The occupation of π₆ in all-trans-decapentaene from density matrices under an energy cap

All-trans-decapentaene, C₁₀H₁₂, has the SMILES C=C/C=C/C=C/C=C/C=C, whose order numbers its heavy atoms. It is held planar, with these (y, z) in Å and their images under (y, z) → (−y, −z): C1 (−0.24, 5.55), C2 (0.39, 4.35), C3 (−0.29, 3.07), C4 (0.35, 1.88), C5 (−0.32, 0.60), H on C1 (−1.33, 5.62), H on C1 (0.31, 6.48). The other hydrogens lie on the outer bisectors, with C–H = 1.09 Å. Ĥ is the Coulomb Hamiltonian of 8 of its 10 valence π electrons (64 electrons in all are frozen) in 8 orbitals: π₂² π₃² π₄² π₅² of Hartree–Fock (RHF) in 6-31G, and the lowest 4 of the 5 virtual π combinations closest to the STO-3G space. Its rounded integrals define a finite-basis problem, not the continuum one. Energies are in mEh, with totals counted from E(RHF) = −385.443 Eh. The Fock levels are π₂ −449 (17% each on C3 and C8), π₃ −397 (17% each on C2 and C9), π₄ −330 (18% each on C1 and C10), π₅ −255 (15% each on C3 and C8), π₆ 130 (15% each on C3 and C8), π₇ 223, π₈ 312 (18% each on C2 and C9) and π₉ 385 (17% each on C3 and C8). Percentages are uncertified weights of orbitals on atoms and, below, of vectors in excitations i → a of the RHF determinant (only the largest are listed).

ψ is the lowest of 900 ¹Ag states (in C₂h), and A is the occupation of π₆, the number of electrons in that orbital. Operators are projected on these states. Enclose ⟨A⟩ in ψ by semidefinite programs over the 580 elements of the one- and two-electron density matrices, given the electron number N, the spin S and an upper bound U on the energy. Bounds are rounded outwards. Widths are taken from the printed bounds; other table entries, intermediate steps and diagnostics use unrounded values.

The one-electron matrix of A has the rounded eigenvalues 0 (×7), 1. Filling the unrounded ones from either end with 4 pairs gives A₋ = 0 ≤ A ≤ A₊ = 2. Every state has ⟨O†O⟩ ≥ 0 for O ~ aa (D), a†a† (Q) and a†a (G), and ⟨O†O + OO†⟩ ≥ 0 for aaa (T1) and a†aa (T2). For O ~ a†a that keep its spin and spatial symmetry, the eigenstate ψ also obeys 12 Brillouin equations ⟨[Ĥ, O]⟩ = 0 (B) and, being the lowest, stability, ⟨[O†, [Ĥ, O]]⟩ ≥ 0 (St). So ⟨A⟩ lies between the extremes of A over all density matrices that pass these tests and have ⟨Ĥ⟩ ≤ U; no gap is needed. With U = −82.67, from full CI, verified dual solutions give these intervals, whose widths are in units of 0.112, the distance from RHF's 0 to the uncertified true 0.112:
conditions | largest block | seconds | energy ≥ | ⟨A⟩ | width
D and occupations ≤ 2 | 20 | 0.24 | −2156 | [A₋, A₊] | 18
DQ | 20 | 0.45 | −919 | [0.00, 1.97] | 18
DQG | 32 | 0.85 | −92.4 | [0.03, 0.29] | 2.3
DQG + B | 32 | 1.0 | −92.4 | [0.03, 0.29] | 2.3
DQG + T1 + T2 | 256 | 28 | −83.00 | [0.092, 0.137] | 0.40
DQG + T1 + T2 + B | 256 | 27 | −83.00 | [0.092, 0.136] | 0.39

B removes under 3% of the DQG width. It cannot raise the energy bound, since the relaxed set is closed under orbital rotations. T1 and T2 take the distance from that bound to U from 9.73 to 0.33, for which a square-root law predicts a width of 0.26×√(0.33/9.73) ≈ 0.048; it is 0.045. Keeping occupations between 0 and 2, DQG + B gives [0.02, 0.35] without D, [0.02, 0.30] without Q and [0.00, 1.95] without G.

On states of this N and S, with the squares O†O sorted by O's spin, the DQG certificates read, with rounded multipliers, A − 0.03 ⪰ 0.00261(U − Ĥ) + squares, whose mean in ψ includes 36% from singlet G, 31% from triplet G and 14% from triplet D; and 0.29 − A ⪰ 0.0106(U − Ĥ) + squares, whose mean in ψ includes 42% from singlet G, 25% from triplet G and 19% from singlet D. DQG's extreme one-electron density matrices (uncertified) differ most in:
element | of A | at the minimum | in ψ | at the maximum
π₆ | 1 | 0.031 | 0.112 | 0.285
π₅ | 0 | 1.954 | 1.892 | 1.733
π₄–π₆ | 0 | 0.0004 | 0.024 | 0.077
π₅–π₇ | 0 | −0.002 | 0.021 | 0.062
The minimum has |⟨[Ĥ, O]⟩| = 5.6 for the rotation of π₆ into π₈, and a violated doublet T2 condition, led by a†(π₆) a(π₉) a(π₅). The maximum has |⟨[Ĥ, O]⟩| = 15 for the rotation of π₄ into π₆, and a violated doublet T2 condition, led by a†(π₆) a(π₅) a(π₈).

Looser caps give these intervals, beside the extremes over genuine states under the same cap:
cap U | all ¹Ag states (uncertified) | DQG | DQG + B | DQG + B + St
none | – | [A₋, A₊] | [A₋, A₊] | [A₋, A₊]
0 (RHF) | [0.00, 0.79] | [A₋, 0.89] | [A₋, 0.88] | [A₋, 0.88]
−76.1 (CISD) | [0.04, 0.24] | [0.01, 0.35] | [0.01, 0.35] | [0.01, 0.35]
−82.67 (full CI) | [0.1097, 0.1143] | [0.03, 0.29] | [0.03, 0.29] | [0.03, 0.29]